Spin conditions in density-matrix bounds: Ga₂⁺ at 4.1 Å, (5e, 8o)

The bond is stretched from 2.81 to 4.1 Å. H is the Coulomb Hamiltonian of 5 electrons in the 8 natural orbitals of a ²Ag CASSCF/cc-pVDZ solution, with 28 inner orbitals (7 ag, 1 b₁g, 3 b₂g, 3 b₃g, 1 au, 7 b₁u, 3 b₂u, 3 b₃u) kept full. This finite model is defined by its integrals in double precision, and its lower bounds say nothing about the continuum.

Orbitals (D2h labels; main atomic weights):
1 (ag): σ; Ga 4s 98%
2 (b₁u): σ*; Ga 4s 98%
3 (ag): σ; Ga 4p 97%
4 (b₂u), 5 (b₃u): π; Ga 4p 89%, non-valence 11%
6 (b₂g), 7 (b₃g): π*; Ga 4p 92%
8 (b₁u): σ*; Ga 4p 92%

The determinant Φ with occupations |22100000⟩ and unpaired spins up lies at −3846.2116 hartree. E is H's lowest doublet eigenvalue, in millihartree (mEh) from there, and −E will be called the correlation energy. How much does each way of imposing the spin tighten the lower bound, and can the bounds order the doublet and the quartet of this H?

Energy bounds are rounded outwards (lower ones down, upper ones up). The gaps and percentages that follow come from the printed numbers.

⟨H⟩ is linear in the one- and two-electron density matrices (the moments), so its minimum under conditions that every state obeys is a lower bound, here certified in interval arithmetic. The minimizing moments are called the optimum. With annihilators a, occupations n = a†a and their total N, ⟨B†B⟩ ≥ 0 for any linear combination B of monomials aa (D), a†a† (Q) or a†a (G). For aaa (T1) or a†aa (T2), the three-electron terms cancel in ⟨B†B + BB†⟩ ≥ 0. T2′ is ⟨B†B + CC†⟩ ≥ 0, where C is of type a†aa and B adds single annihilators to it.

Full CI (132 ²Ag functions) gives a state Ψ with the leading weights |22100000⟩ 0.914, |11101100⟩ 0.016, |11110010⟩ 0.016, |21100001⟩ 0.0049, |20100200⟩ 0.0048, |20100020⟩ 0.0048 and occupations 1.924, 1.909, 1.000, 0.037, 0.037, 0.036, 0.036, 0.021. Ψ proves E ≤ −58.332 and is numerically exact, so a lower bound's gap to that is its own slack. The lowest quartet (⁴B₂g, led by |21101000⟩ 0.539, |12100100⟩ 0.399) is at most 136.564 and the lowest sextet (⁶Au, led by |11111000⟩ 0.566, |11100110⟩ 0.433) is at most 337.4.

With only ⟨X(N − 5)⟩ = 0, for X = 1 or a†a, every spin is admitted. ⟨X(S_z − 1/2)⟩ = 0 admits every S ≥ 1/2. ⟨S²⟩ = 3/4 can also be put on spin-averaged moments. One can also fix ⟨S²⟩ together with any S_z of the doublet. In the top component, S_z = 1/2, which is Ψ's and has 3 ↑ and 2 ↓ electrons, ⟨S₋S₊⟩ = 3/4 − 1/2×3/2 = 0, so ⟨XS₊⟩ = 0 as well.

Lower bounds on E, with gaps over the correlation energy (– was not run):
imposed | moments | DQG | DQG+T1 | DQG+T1+T2′ | seconds | ⟨S²⟩ at DQG
no spin | 202 | −70.35 (21%) | −68.45 (17%) | −59.006 (1.2%) | 0.1/0.3/1.4 | 0.71
S², averaged | 202 | −70.32 (21%) | −68.38 (17%) | −58.990 (1.1%) | 0.2/0.3/1.5 | 0.75
S_z = 1/2 alone | 480 | −62.89 (7.8%) | −61.09 (4.7%) | – | 0.6/0.8 | 0.77
S², S_z = 1/2, S₊ | 480 | −62.44 (7.0%) | −60.81 (4.2%) | −58.352 (0.034%) | 0.5/0.8/6.0 | 0.75

The top component closes 66% of the averaged DQG gap.

With S_z = 1/2 alone, the DQG optimum breaks ⟨XS₊⟩ = 0 for X = a†₃↓a₃↑.
term of XS₊ | Ψ | that optimum
a†₁↑a†₃↓a₃↑a₁↓ | 0.000 | 0.003
a†₂↑a†₃↓a₃↑a₂↓ | −0.002 | −0.003
n₃↓ − n₃↑n₃↓ | 0.003 | 0.017
a†₃↓a†₄↑a₄↓a₃↑ | 0.000 | 0.001
a†₃↓a†₅↑a₅↓a₃↑ | 0.000 | 0.001
a†₃↓a†₆↑a₆↓a₃↑ | 0.000 | −0.001
a†₃↓a†₇↑a₇↓a₃↑ | 0.000 | −0.001
a†₃↓a†₈↑a₈↓a₃↑ | −0.002 | −0.002
sum | −0.001 (0 before rounding) | 0.015

Even in the top component, the DQG optimum violates T1, for example on orbitals 1 [σ], 2 [σ*], 3 [σ], 4, 5 [π] and 6, 7 [π*]. Take B₁ = a₆↑a₅↑a₃↓, B₂ = a₇↑a₄↑a₃↓, B₃ = a₃↓a₃↑a₂↑ and B₄ = a₃↓a₂↑a₁↑ (braces are anticommutators).
rounded mean of | Ψ | DQG
{B₁†, B₁} = n₃↓n₅↑n₆↑ + (1−n₃↓)(1−n₅↑)(1−n₆↑) = 1 − n₃↓ − n₅↑ − n₆↑ + n₃↓n₅↑ + n₃↓n₆↑ + n₅↑n₆↑ | 0.9558 | 0.9502
{B₂†, B₂} = n₃↓n₄↑n₇↑ + (1−n₃↓)(1−n₄↑)(1−n₇↑) | 0.9558 | 0.9502
{B₃†, B₃} = n₂↑n₃↑n₃↓ + (1−n₂↑)(1−n₃↑)(1−n₃↓) | 0.0021 | 0.0141
{B₄†, B₄} = n₁↑n₂↑n₃↓ + (1−n₁↑)(1−n₂↑)(1−n₃↓) | 0.0051 | 0.0074
{B₁†, B₂} = [n₃↓ + (1−n₃↓)]a†₅↑a†₆↑a₇↑a₄↑ = a†₅↑a†₆↑a₇↑a₄↑ | 0.0000 | 0.0007
{B₁†, B₃} = [n₃↓ + (1−n₃↓)]a†₅↑a†₆↑a₃↑a₂↑ = a†₅↑a†₆↑a₃↑a₂↑ | 0.0025 | 0.0344
{B₁†, B₄} = [n₃↓ + (1−n₃↓)]a†₅↑a†₆↑a₂↑a₁↑ = a†₅↑a†₆↑a₂↑a₁↑ | −0.0033 | −0.0330
{B₂†, B₃} = [n₃↓ + (1−n₃↓)]a†₄↑a†₇↑a₃↑a₂↑ = a†₄↑a†₇↑a₃↑a₂↑ | 0.0025 | 0.0344
{B₂†, B₄} = [n₃↓ + (1−n₃↓)]a†₄↑a†₇↑a₂↑a₁↑ = a†₄↑a†₇↑a₂↑a₁↑ | −0.0033 | −0.0330
{B₃†, B₄} = −[n₂↑n₃↓ − (1−n₂↑)(1−n₃↓)]a†₃↑a₁↑ = (1 − n₂↑ − n₃↓)a†₃↑a₁↑ | −0.0017 | 0.0066
For B = B₁ + B₂ − 9B₃ + 13B₄, the last column gives ⟨B†B + BB†⟩ = 0.9502 + 0.9502 + 81×0.0141 + 169×0.0074 + 2×0.0007 − 18×0.0344 − 26×0.0330 − 18×0.0344 − 26×0.0330 − 234×0.0066 = −0.2043, against 3.0798 in Ψ. Alone, this 4×4 block gains next to nothing.

There too, the DQG optimum violates T2, for example on orbitals 1, 3 [σ] and 8 [σ*]. Take B₁ = a†₁↓a₈↓a₃↓ and B₂ = a†₈↑a₃↓a₁↑.
rounded mean of | Ψ | DQG
{B₁†, B₁} = (1−n₁↓)n₃↓n₈↓ + n₁↓(1−n₃↓)(1−n₈↓) = n₁↓ − n₁↓n₃↓ − n₁↓n₈↓ + n₃↓n₈↓ | 0.951 | 0.953
{B₂†, B₂} = n₁↑n₃↓(1−n₈↑) + (1−n₁↑)(1−n₃↓)n₈↑ | 0.002 | −0.002
{B₁†, B₂} = −[n₃↓ + (1−n₃↓)]a†₈↑a†₈↓a₁↓a₁↑ = −a†₈↑a†₈↓a₁↓a₁↑ | 0.042 | 0.061
The last column's −0.002 for B₂ is already impossible, and the cross term makes it worse. For B = B₁ − 9B₂, ⟨B†B + BB†⟩ = 0.953 − 81×0.002 − 18×0.061 = −0.307, against 0.357 in Ψ. Alone, this 2×2 block gives E ≥ −62.40, closing 1.0% of the gap.

With averaged moments, the DQG optimum violates T1, for example on orbitals 1 [σ], 2 [σ*], 3 [σ] and 8 [σ*]. Take B₁ = a₃↑a₂↑a₁↓, B₂ = a₈↑a₃↓a₃↑, B₃ = a₈↑a₃↓a₁↑ and B₄ = a₈↑a₃↑a₁↓, with {B₁†, B₃} = 0.
rounded mean of | averaged Ψ | DQG
{B₁†, B₁} = n₁↓n₂↑n₃↑ + (1−n₁↓)(1−n₂↑)(1−n₃↑) = 1 − n₁↓ − n₂↑ − n₃↑ + n₁↓n₂↑ + n₁↓n₃↑ + n₂↑n₃↑ | 0.4764 | 0.4645
{B₂†, B₂} = n₃↑n₃↓n₈↑ + (1−n₃↑)(1−n₃↓)(1−n₈↑) | 0.0061 | 0.0347
{B₃†, B₃} = n₁↑n₃↓n₈↑ + (1−n₁↑)(1−n₃↓)(1−n₈↑) | 0.0219 | 0.0223
{B₄†, B₄} = n₁↓n₃↑n₈↑ + (1−n₁↓)(1−n₃↑)(1−n₈↑) | 0.0197 | 0.0086
{B₁†, B₂} = [n₃↑ + (1−n₃↑)]a†₁↓a†₂↑a₈↑a₃↓ = a†₁↓a†₂↑a₈↑a₃↓ | 0.0259 | 0.0527
{B₁†, B₄} = −[n₁↓n₃↑ − (1−n₁↓)(1−n₃↑)]a†₂↑a₈↑ = (1 − n₁↓ − n₃↑)a†₂↑a₈↑ | −0.0150 | −0.0315
{B₂†, B₃} = [n₃↓n₈↑ − (1−n₃↓)(1−n₈↑)]a†₃↑a₁↑ = −(1 − n₃↓ − n₈↑)a†₃↑a₁↑ | −0.0044 | −0.0127
{B₂†, B₄} = −[n₃↑n₈↑ − (1−n₃↑)(1−n₈↑)]a†₃↓a₁↓ = (1 − n₃↑ − n₈↑)a†₃↓a₁↓ | 0.0045 | 0.0115
{B₃†, B₄} = [n₈↑ + (1−n₈↑)]a†₁↑a†₃↓a₃↑a₁↓ = a†₁↑a†₃↓a₃↑a₁↓ | 0.0002 | 0.0078
For B = B₁ − 3B₂ − 3B₃ + 5B₄, the last column gives ⟨B†B + BB†⟩ = 0.4645 + 9×0.0347 + 9×0.0223 + 25×0.0086 − 6×0.0527 − 10×0.0315 − 18×0.0127 − 30×0.0115 − 30×0.0078 = −0.2463, against 0.6953 in the averaged Ψ.

The quartet is bounded with averaged moments and ⟨S²⟩ = 15/4. With the top component's bounds and the two trial energies, that encloses its height above the doublet.
conditions | quartet ≥ | at least | at most
DQG | 55.0 | 55.0 − (−58.332) = 113.332 | 136.564 − (−62.44) = 199.004
DQG+T1 | 58.7 | 58.7 − (−58.332) = 117.032 | 136.564 − (−60.81) = 197.374
DQG+T1+T2′ | 76.0 | 76.0 − (−58.332) = 134.332 | 136.564 − (−58.352) = 194.916
DQG proves that the doublet is the lower of the two in these orbitals, and the last rung pins the splitting to a width of 60.584, or 31% of the trial energies' difference.